Ten spins with all-to-all anisotropic exchange: bounds from sums of squares

Ten spins ½ in a fully symmetric state have ferromagnetic couplings along x and antiferromagnetic ones along y, in a field (0, 0, 50). On the 11 states of S = 5, with [S_x, S_y] = iS_z,
H = −3 S_x² + S_y² − 50 S_z.
Bound the lowest eigenvalue E.

Bounds are rounded outwards (lower ones down, upper ones up). Gaps and percentages come from the printed numbers, unless stated otherwise.

A coherent state along the unit vector n has ⟨S_x²⟩ = 22.5 n_x² + 2.5, so ⟨H⟩ = −67.5 n_x² + 22.5 n_y² − 250 n_z − 5. At n = (0, 0, 1), E ≤ −255.00. At the unrounded minimum the curvatures of ⟨H⟩/S are 23.00 and 59.00, so harmonic fluctuations would lower its −255.000 by (√59.00 − √23.00)²/4, to −257.081 (uncertified). With m the projection on the unrounded best n, the states m = 4 and 3 lie 41.0 and 84.0 above m = 5, and |⟨5|H|3⟩| ≈ 13.4. Mixing m ≥ 3 gives E ≤ −257.090, m ≥ 1 gives E ≤ −257.184 and m ≥ −3 gives E ≤ −257.185.

Berezin–Lieb. H is an integral over coherent-state projectors, which resolve the identity, of a function found by S_x → 6 n_x and S_x² → 6·6.5 n_x² − 3. So E is at least that function's minimum on the sphere. The function is −117 n_x² + 39 n_y² − 300 n_z + 6. Adding 150.15 (n² − 1) and completing squares, E ≥ 6 − 150.15 − 150²/150.15 ≥ −294.01.

Real squares. Adding 4.6 times the Casimir S_x² + S_y² + S_z² = 30 gives H + 138 = 1.6 S_x² + 5.6 S_y² + 4.6 S_z² − 50 S_z. Completing each square, E ≥ −138 − 25²/4.6 ≥ −273.87. Equality would need the sharp values S_x = 0, S_y = 0 and S_z ≈ 5.43, against ΔS_x ΔS_y ≥ |⟨S_z⟩|/2 ≈ 2.715.

Complex squares are positive too, and bring in the commutators:
A = 1.75 S_x + 3.17 iS_y, A†A = 3.0625 S_x² + 10.0489 S_y² − 5.5475 S_z,
B = 4.75 S_z − 23.415, B†B = 22.5625 S_z² − 222.4425 S_z + 548.262225.
With 4.75 times the Casimir,
H + 142.5 = 1.75 S_x² + 5.75 S_y² + 4.75 S_z² − 50 S_z = A†A/1.75 + B†B/4.75 + r S_y² − 23.415²/4.75,
where r = 5.75 − 3.17²/1.75 ≈ 0.0078 > 0. So E ≥ −142.5 − 23.415²/4.75 ≥ −257.93.

Diagonalization gives E ≤ −257.18594, which is about 2.19 below the best coherent state's −255.000. Gaps are shares of that 2.19. The ground state's unrounded moments give ⟨A†A/1.75⟩ ≈ 0.20, ⟨B†B/4.75⟩ ≈ 0.52 and ⟨r S_y²⟩ ≈ 0.012. The harmonic estimate is too high by 4.8%. The best sums of squares of polynomials of degree d in the spin give these bounds, beside the (uncertified) moments of their dual solutions. Each row has its own certificate, which isn't printed, so d = 1 can beat the rounded squares above.
d | operators | E ≥ | gap | ⟨S_x²⟩ | ⟨S_y²⟩ | ⟨S_z²⟩ | ⟨S_z⟩ | time
1 | 4 | −257.91248 | 33% | 4.45 | 1.36 | 24.19 | 4.92 | 20 ms
2 | 9 | −257.18595 | 0.00046% | 3.83 | 1.60 | 24.57 | 4.95 | 50 ms
exact | – | −257.18595 | – | 3.83 | 1.60 | 24.57 | 4.95 | –

For other spins, with the linear terms multiplied by S/5, the energy, that scale and each method's gap are below. The row S = 5 uses the figures above, and the others unrounded ones.
S | E ≤ | scale | Berezin–Lieb | real squares | d = 1 | d = 2
5/2 | −65.90 | 0.906 | 1998% | 888% | 73% | ≤0.01%
5 | −257.18 | 2.19 | 1681% | 762% | 33% | 0.00046%
10 | −1014.82 | 4.82 | 1538% | 705% | 16% | ≤0.01%
20 | −4030.15 | 10.2 | 1466% | 676% | 7.9% | ≤0.01%